The one-dimensional soft-Coulomb model of [Li–H–H]²⁺

Three electrons on a continuous line repel by w(r) = 1/√(r² + 2.25), in atomic units. Fixed nuclei of charges 3, 1 and 1 at x = −2.75, 1.25 and 2.75 attract each with v(x) = −3/√((x + 2.75)² + 2.25) − 1/√((x − 1.25)² + 2.25) − 1/√((x − 2.75)² + 2.25). E is the lowest doublet, and E′ the lowest quartet. Nuclear repulsion is not included.

Bounds, including those on v and orbital energies, are rounded outwards (lower ones down, upper ones up). Gaps come from the printed numbers.

Cutting the line at ±13 with Neumann conditions can only lower E, and v ≥ −0.423 outside. With one, two or three electrons out there, their repulsion dropped and the rest bounded as below, the energy is at least −3.614 − 0.423 = −4.037, −2.062 − 2 × 0.423 = −2.908 or −3 × 0.423 = −1.269. So a lower bound for |x| < 13 holds on the whole line, up to −4.037.

At the nuclei, v(−2.75) = −2 − 1/√18.25 − 1/√32.5 = −2.409, v(1.25) = −3/√18.25 − 2/3 − 1/√4.5 = −1.840 and v(2.75) = −3/√32.5 − 1/√4.5 − 2/3 = −1.664. Inside the cuts, orbitals 1 to 4 have energies of at least −2.062, −1.682, −1.437, −1.157. Dropping w gives E ≥ −2 × 2.062 − 1.682 = −5.806.

A preliminary trial state gives E ≤ −4.74. Bazley's inequality w ≥ P[P(w + c)⁻¹P]⁻¹P − c holds for any projection P and shift c > 0. If P keeps the orbital products with energy under the cutoff −4.74 + 3c, all others stay at or above −4.74, and a finite matrix gives the bound. Projected singly, the pairs in the orbitals (1,1,2), even or odd under exchange, would trade means for harmonic means:
pair | number | ⟨w⟩ | 1/⟨1/(w + 0.02)⟩ − 0.02
(1,1) even | 1 | 0.535 | 0.502
(1,2) odd | 1.5 | 0.334 − 0.035 ≈ 0.299 | 0.268
(1,2) even | 0.5 | 0.334 + 0.035 ≈ 0.369 | 0.308
First order is about −5.806 + 0.535 + 1.5 × 0.299 + 0.5 × 0.369 ≈ −4.638. The cutoff −4.68 keeps 13 doublets and gives −4.753. The best trial state's main configurations in the first eight orbitals have these uncertified weights.
orbitals | energy | in that matrix's lowest state | in the best trial state
(1,1,2) | −2 × 2.062 − 1.682 = −5.806 | 0.7879 | 0.7816
(1,1,3) | −2 × 2.062 − 1.437 = −5.561 | 0.1647 | 0.1643
(1,1,4) | −2 × 2.062 − 1.157 = −5.281 | 0.0279 | 0.0294
(1,2,3) | −2.062 − 1.682 − 1.437 = −5.181 | 0.0133 | 0.0130
(1,2,4) | −2.062 − 1.682 − 1.157 = −4.901 | 0.0029 | 0.0043
(2,3,3) | −1.682 − 2 × 1.437 = −4.556 | left out | 0.0014
(2,2,3) | −2 × 1.682 − 1.437 = −4.801 | 0.0011 | 0.0014
all others | – | 0.0022 | 0.0046

Rayleigh–Ritz with walls at ±13 gives upper bounds, and gaps are relative to w's effect, 1.07.
c | cutoff | Neumann states | lower | upper | gap | time
0.02 | −4.68 | 13 | −4.753 | −4.735 | 1.7% | 30 ms
0.2 | −4.14 | 40 | −4.7432 | −4.7393 | 0.36% | 40 ms
0.5 | −3.24 | 153 | −4.74128 | −4.74055 | 0.068% | 50 ms
1 | −1.74 | 688 | −4.74085 | −4.74074 | 0.010% | 0.25 s
So −4.74085 ≤ E ≤ −4.74074. Removing electrons in turn (the least spin is lowest, by Lieb–Mattis) leaves [Li–H–H]³⁺ in [−3.61390, −3.61389], costing 1.12684 to 1.12696, then [Li–H–H]⁴⁺ in [−2.06182, −2.06181], costing 1.55207 to 1.55209.

The same method encloses the other state.
state | bound without w (inside the cuts) | main orbitals and weight | lower | upper | minus E
lowest quartet | −5.181 | (1,2,3), 92% | −4.3177919 | −4.3177835 | [0.4229481, 0.4230665]

Moving the three nuclei gives:
spacings | nuclear repulsion | that plus E | E′ − E
3, 0.5 | w(0.5) + 3w(3) + 3w(3.5) = 2.3147 | [−2.86336, −2.86324] | [0.53573, 0.53604]
3.5, 1 | w(1) + 3w(3.5) + 3w(4.5) = 1.9750 | [−2.96277, −2.96266] | [0.46083, 0.46108]
4, 1.5 | w(1.5) + 3w(4) + 3w(5.5) = 1.699886 | [−3.04097, −3.04085] | [0.4229481, 0.4230665]
4.5, 2 | w(2) + 3w(4.5) + 3w(6.5) = 1.4822 | [−3.09381, −3.09349] | [0.40653, 0.40695]
5.5, 3 | w(3) + 3w(5.5) + 3w(8.5) = 1.1719 | [−3.14147, −3.14113] | [0.40300, 0.40364]
The total falls at each step outwards.